# Turning a rounded numerical certificate into a proof: 3 electrons in 3 orbitals of the radical anion of propynal with its C3–O bond stretched to 1.50 Å

C₃H₂O⁻, the radical anion of propynal (SMILES C#CC=O, with its heavy atoms numbered from the left), with its C3–O bond stretched from 1.28 to 1.50 Å. We keep 3 electrons in 3 localized ROHF/cc-pVDZ orbitals of the doublet, and freeze the other 26. Filled in the mean field: 1 = σ(C3–O). Half filled: 2 = π*(C3–O). Empty: 3 = σ*(C3–O).

H = Σ h_pq E_pq + ½ Σ (pq|rs) (E_pq E_rs − δ_qr E_ps), where E_pq = a†_p↑ a_q↑ + a†_p↓ a_q↓. It is defined by these rounded integrals, in units of 10 millihartree, with h_pq = h_qp and (pq|rs) = (qp|rs) = (rs|pq). Any others are zero.
h11 = −193, h22 = −128, h33 = −94, h13 = 20
(11|11) = 77, (11|22) = 55, (11|33) = 67, (22|22) = 58, (22|33) = 50, (33|33) = 66
(12|12) = 3, (13|13) = 18, (23|23) = 2
(11|13) = −9, (22|13) = −12, (33|13) = −2
(12|23) = −2

Proved bounds are rounded outwards, and the gaps between them come from the printed numbers. Means, estimates and other approximate numbers below are rounded one at a time, so a list of them can miss its exact total in the last digit, and one that shows as zero may just be small.

Let E be the lowest energy of 3 electrons with total spin 1/2. A numerical solver can find a sum of squares that nearly equals H − L, but its output is inexact, so it proves nothing as it stands. The aim is to repair it while giving up as little of L as possible. We keep very few digits here, so that the cost of each step shows.

## A trial state

H is small enough to diagonalize numerically, so we use the ground state and its energy to choose a short trial state, allowing up to nine configurations and 30 determinants in all. For an upper bound, mix these configurations, where |2↑0⟩ means a†_1↑ a†_1↓ a†_2↑ acting on the vacuum, and so on:
φ1 = |2↑0⟩
φ2 = |0↑2⟩
φ3 = |↑↑↓⟩ − |↑↓↑⟩
The determinant |2↑0⟩ has the energy −2·193 − 128 + 77 + 2·55 − 3 = −330. By the Slater–Condon rules, the lower triangle of ⟨φi|H + 330|φj⟩ is
φ1: 0
φ2: 18, 178
φ3: 3, −10, 157
Take ψ = 50 φ1 − 5 φ2 − φ3. Then ⟨ψ|H + 330|ψ⟩ = −4793 and ⟨ψ|ψ⟩ = 2527, so E ≤ −330 − 4793/2527 ≤ −331.89.

## The solver's answer

Let e_pqrs = E_pq E_rs − δ_qr E_ps, n_p = E_pp and T_pq = E_pq + E_qp, with numbers in place of subscripts, as in e1123, let N count the electrons, and let S² be the square of their total spin. P_pp = a_p↓ a_p↑ and P_pq = a_q↓ a_p↑ + a_p↓ a_q↑ remove singlet pairs. R_pq = (√2 a_q↑ a_p↑, a_q↓ a_p↑ + a_q↑ a_p↓, √2 a_q↓ a_p↓) removes a triplet pair. S_pq = ½ a_p† σ a_q, with σ the Pauli matrices, is a spin vector. Products of vectors are summed over their components. We give the solver a small penalty, refined over three runs, that favours using fewer operators. The solver says that H − L ≈ Σ G_XY X†Y + Z, with L = −331.94, where
Z = (N − 3)(−83.1 + 36.2 n1 + 20.6 n2 + 31 n3 − 10.6 T13) − 1.9(S² − 0.75)
vanishes on the states in question. G should be positive semidefinite, which would make the first part a sum of squares. It has these blocks, shown by their lower triangles.

Block 1:
P11: 0
P22: 0.1, 2.4
P33: 0.1, 1.8, 1.4
P13: 0.2, 8.6, 6.7, 31

Block 2:
P11†: 1.4
P22†: 2.9, 6.1
P33†: 0.1, 0.1, 0
P13†: −5, −10.6, −0.2, 20.4

Block 3:
R13†: 5.5

Block 4:
n1: 0.7
E13: 0.2, 0
n2: −1.4, −0.4, 2.9
n3: 0.7, 0.2, −1.3, 0.6

Block 5:
E12: 0.8

Block 6:
S11: 0.7
S13: −9.1, 117.4
S22: −0.3, 4.4, 0.2
S31: 0.9, −11.9, −0.4, 1.2
S33: 0.2, −2.9, −0.1, 0.3, 1

## What is wrong with it

First, the identity isn't exact. To find the error ε = H − L − Z − Σ G X†Y, put everything in normal order, using
P_pr†P_qs = e_pqrs + e_psrq, halved for each P with two equal indices
R_pr†R_qs = e_pqrs − e_psrq
E_qp†E_rs = e_pqrs + δ_qr E_ps
S_qp†S_rs = ¾ δ_qr E_ps − ¼ e_pqrs − ½ e_psrq
The adjoints of P and R give the same two-electron terms, along with one-electron terms and constants from their commutators. An operator and its adjoint have the same mean in a real state, so we count them together. For example, here are a few coefficients in H, less those in Z and in each block that has them:
e1133: 67 − 68.15 − 31 − 20.4 − 5.5 − 1.4 + 59.4 = −0.05
e1331: 18 − 1.9 − 31 − 20.4 + 5.5 + 29.85 = 0.05
e1333: −4 + 21.2 − 13.4 + 0.4 − 0.4 − 3.9 = −0.1
e2222: 29 − 22.025 − 1.2 − 3.05 − 2.9 + 0.15 = −0.025
e3333: 33 − 32.425 − 0.7 − 0.6 + 0.75 = 0.025
Altogether,
ε = −0.085 + 0.1 E11 − 0.025 E22 + 0.025 E33 + 0.1 e1113 − 0.1 e1122 − 0.05 e1133 − 0.05 e1313 + 0.05 e1331 − 0.1 e1333 − 0.025 e2222 + 0.1 e2323 + 0.025 e3333

Second, an optimal G has eigenvalues at zero, and rounding pushes some of them below it. The blocks' lowest eigenvalues, rounded down and checked exactly, are −0.116, −0.042, 5.5, −0.066, 0.8 and −0.065.

## The crudest repair

The mean of each E is at most 2 in size, and that of each e at most 4. Adding up the sizes of the coefficients gives ε ≥ −0.085 − 2·0.15 − 4·0.6 = −2.785. A block whose lowest eigenvalue is −η is at least −η Σ X†X, and each X†X is at most its largest eigenvalue:
block 1: Σ X†X ≤ 1 + 1 + 1 + 2 = 5
block 2: Σ X†X ≤ 1 + 1 + 1 + 2 = 5
block 4: Σ X†X ≤ 4 + 2 + 4 + 4 = 14
block 6: Σ X†X ≤ 0.75 + 1.5 + 0.75 + 1.5 + 0.75 = 5.25
So E ≥ −331.94 − 2.785 − 5·0.116 − 5·0.042 − 14·0.066 − 5.25·0.065 = −336.78025.

## Using the number of pairs

That allows every term of ε to be as bad as the limits of 2 and 4 permit, all at once, although its mean in ψ is only about −0.10. A better way is to treat ε like a Hamiltonian. For a fixed number of particles it is a constant plus a sum over pairs, with its one-particle part shared among each particle's partners. So it is at least that constant, plus the number of singlet pairs times the lowest singlet eigenvalue of that two-particle matrix, and the same for triplets. Here the electrons form 1.5 singlet and 1.5 triplet pairs, and the 3 holes 1.5 and 1.5. With the eigenvalues rounded down,
by electrons, ε ≥ −0.085 − 1.5·0.132 − 1.5·0.063 = −0.3775
by holes, ε ≥ −0.585 + 1.5·0.033 + 1.5·0.062 = −0.4425

The same method applies to the sum of the terms −η Σ X†X, whose mean in ψ is about −0.64. By electrons, it is at least −0.21 − 1.5·0.397 − 1.5·0.11 = −0.9705. By holes, it is at least −1.372 + 1.5·0.015 + 1.5·0.265 = −0.952. So E ≥ −331.94 − 0.3775 − 0.952 = −333.2695.

## Letting the pair blocks absorb the errors

An error only matters in the directions where G is nearly zero. Elsewhere G can absorb it for nothing. The blocks of P and R are themselves a two-particle matrix for electrons, and those of their adjoints are one for holes. So add ε, and the terms −η Σ X†X of all the other blocks, to one of these before taking its lowest eigenvalues.
With block 1, by electrons, the sum is at least −0.295 − 1.5·0.253 − 1.5·0.139 = −0.883.
With blocks 2 and 3, by holes, the sum is at least −1.957 + 1.5·0.279 + 1.5·0.428 = −0.8965.
So E ≥ −331.94 − 0.883 = −332.823.
We try the remaining repairs only by electrons.

## Raising only the cheap diagonal entries

Adding η to every diagonal entry of a block costs η times the mean of Σ X†X. It may be cheaper to raise only the entries that its negative directions need, and among those to prefer an X†X with a small mean in ψ.
In block 2 the means are about 0.01, 0.00, 0.99 and 0.00. Adding 0.13 for P11† and 0.03 for P33† makes it positive.
In block 4 the means are about 3.96, 0.02, 1.00 and 0.04. Adding 0.06 for E13 and 0.21 for n3 makes it positive.
In block 6 the means are about 0.00, 0.02, 0.75, 1.48 and 0.00. Adding 0.19 for S11, 0.05 for S22 and 0.05 for S31 makes it positive.
With these in place of the terms in η, the sum by electrons is at least −0.245 − 1.5·0.638 − 1.5·0.139 = −1.4105. So E ≥ −331.94 − 1.4105 = −333.3505.

## Writing out the squares instead

Another way to make a block positive is to write it as explicit squares. Complete the square on its largest diagonal entry, round the coefficients, and repeat until only rounding errors are left. Squares are positive however they are rounded, and what is left of the block joins ε.
block 2: 20.4|P13† − 0.25 P11† − 0.52 P22† − 0.01 P33†|² + 0.58|P22† + 0.42 P11† − 0.01 P33†|²
block 4: 2.9|n2 − 0.48 n1 − 0.14 E13 − 0.45 n3|²
block 6: 117|S13 − 0.08 S11 + 0.04 S22 − 0.1 S31 − 0.02 S33|² + 0.95|S33 + 0.01 S11 − 0.01 S22 + 0.07 S31|²
With no terms in η, the sum by electrons is then at least −0.06057 − 1.5·0.296 − 1.5·0.043 = −0.56907. So E ≥ −331.94 − 0.56907 = −332.50907.

## What each repair costs

| repair | loss from L, in millihartree |
| --- | --- |
| adding up the sizes | 48.4 |
| counting pairs | 13.3 |
| absorbing the errors | 8.83 |
| raising only the cheap entries | 14.1 |
| writing out the squares | 5.69 |

## Result

So, rounding outwards, −332.51 ≤ E ≤ −331.89 is proved for this Hamiltonian. The window is 0.62 wide (about 6.2 millihartree). Diagonalizing in floating point gives E ≈ −331.91, which isn't part of the proof.